The scattering length of the potential e^(−r) + 2e^(−3r) in the s wave, bounded by its Born series

In the continuum in three dimensions, H = −∇² + g v(r) (ħ = 1, mass ½), with v(r) = e^(−r) + 2e^(−3r). At zero energy and ℓ = 0 the radial function R approaches 1 − a/r. How tightly do N Born terms confine a at g = 4 and g = −0.74, and what changes with v multiplied by e^(−r)?

Bounds are rounded outwards (lower ones down, upper ones up), as is the limit on the eigenvalues x, but coefficients in formulas go to the nearest. Percentages, except shares of μ, come from the printed numbers.

Expand r R = Σ(−g)ⁿfₙ from the free solution f₀ = r. Later orders are bounded and solve −fₙ₊₁″ = v fₙ with fₙ₊₁(0) = 0. Then a = m₀g − m₁g² + m₂g³ − …, with mₙ = fₙ₊₁(∞).

v f₀ = r e^(−r) + 2r e^(−3r)
f₁ = 58/27 − (2 + r)e^(−r) − (4/27 + 2r/9)e^(−3r)
m₀ = 58/27 ≈ 2.148148
v f₁ = 58e^(−r)/27 − (2 + r)e^(−2r) + 116e^(−3r)/27 − (112/27 + 20r/9)e^(−4r) − (8/27 + 4r/9)e^(−6r)
f₂ = 2983/1944 − 58e^(−r)/27 + (3/4 + r/4)e^(−2r) − 116e^(−3r)/243 + (71/216 + 5r/36)e^(−4r) + (1/81 + r/81)e^(−6r)
m₁ = 2983/1944 ≈ 1.534465
m₂ ≈ 1.214501, m₃ ≈ 0.9772829, m₄ ≈ 0.7889473, m₅ ≈ 0.6373359, m₆ ≈ 0.5149335

These are moments of a positive measure μ on the eigenvalues x of the Birman–Schwinger kernel K = √v (−∇²)⁻¹ √v, and a = ∫ g dμ/(1 + gx). Here Tr K = 11/9 ≈ 1.2222 and Tr K² = 56/81 ≈ 0.69136, which exceeds each x², so 0 < x < 1/1.2. For g > −1.2, Jensen's inequality for dμ shows that (58g/27)/(1 + 2983g/4176) is below a for repulsion and above it for attraction. For x dμ it gives a ≤ 58g/27 − (2983g²/1944)/(1 + 0.791482g). For (1 − 1.2x)dμ, whose mean is (m₁ − 1.2m₂)/(m₀ − 1.2m₁) ≈ 0.251194, it gives a ≥ 0.439171g/(1 + 0.251194g) + 1.70898g/(1 + 5g/6). With m₀m₂ − m₁² ≈ 0.25434, m₀m₃ − m₁m₂ ≈ 0.23574 and m₁m₃ − m₂² ≈ 0.024594, the two-point Gauss rule sharpens the first formula to (58g/27 + 0.456544g²)/(1 + 0.926849g + 0.0966957g²). Decimals are shown rounded, while these formulas, the Born sums and the bounds use unrounded ones. The tables use such rules for N moments, fixing nodes at the ends of the range as needed (Radau, Lobatto), and gaps are relative to a as found by direct integration.

At g = 4 the series diverges, its radius being below m₀/m₁ ≈ 1.400:
N | Born sum | lower | upper | gap
1 | 8.593 | 1.98 | 8.60 | 259%
2 | −15.96 | 2.22 | 2.93 | 28%
3 | 61.77 | 2.453 | 2.70 | 9.7%
4 | −188.4 | 2.541 | 2.628 | 3.4%
5 | 619.5 | 2.5454 | 2.5559 | 0.41%
6 | −1991 | 2.55356 | 2.5552 | 0.064%
7 | 6446 | 2.553596 | 2.553708 | 0.0044%
Direct integration (uncertified) gives 2.553694, so the upper bound has 85% of the slack at N = 4.

At g = −0.74 the sector has no bound state, since 0.74 < 1.2:
N | Born sum | lower | upper | gap
1 | −1.590 | −4.15 | −1.58 | 70%
2 | −2.430 | −3.79 | −3.37 | 12%
3 | −2.922 | −3.699 | −3.617 | 2.2%
4 | −3.215 | −3.669 | −3.6493 | 0.54%
5 | −3.390 | −3.6519 | −3.650392 | 0.041%
6 | −3.495 | −3.650497 | −3.65043449 | 0.0017%
Direct integration (uncertified) gives −3.65043518, so the four-term sum misses by 12% and the Gauss rule by 0.031%.

With v multiplied by e^(−r):
v f₀ = r e^(−2r) + 2r e^(−4r)
f₁ = 5/16 − (1/4 + r/4)e^(−2r) − (1/16 + r/8)e^(−4r)
m₀ = 5/16 = 0.3125
v f₁ = 5e^(−2r)/16 + (3/8 − r/4)e^(−4r) − (9/16 + 5r/8)e^(−6r) − (1/8 + r/4)e^(−8r)
f₂ = 1919/27648 − 5e^(−2r)/64 − (1/64 − r/64)e^(−4r) + (37/1728 + 5r/288)e^(−6r) + (3/1024 + r/256)e^(−8r)
m₁ = 1919/27648 ≈ 0.06940828
v f₂ = 1919e^(−2r)/27648 + 839e^(−4r)/13824 − (11/64 − r/64)e^(−6r) − (17/1728 − 7r/144)e^(−8r) + (1265/27648 + 89r/2304)e^(−10r) + (3/512 + r/128)e^(−12r)
f₃ = 236893/13824000 − 1919e^(−2r)/110592 − 839e^(−4r)/221184 + (1/216 − r/2304)e^(−6r) − (1/27648 + 7r/9216)e^(−8r) − (7393/13824000 + 89r/230400)e^(−10r) − (11/221184 + r/18432)e^(−12r)
m₂ = 236893/13824000 ≈ 0.01713636
m₃ ≈ 0.004300162
Now Tr K = 3/8 = 0.375 and Tr K² = 77/1152 ≈ 0.066840, so 0 < x < 1/3.8. For g > −3.8, 0.0732421g/(1 + 0.0880050g) + 0.239258g/(1 + 5g/19) ≤ a ≤ 5g/16 − (1919g²/27648)/(1 + 236893g/959500). At g = 4 that is 0.6829 ≤ a ≤ 0.6913, around the integrated 0.68750, a gap of 1.2% instead of 9.7%. The Gauss rule (5g/16 + 0.0203395g²)/(1 + 0.287193g + 0.00895103g²) gives a ≥ 0.68736. Numerically, the largest x is 1/3.970 instead of 1/1.238, and its share of μ 86% again.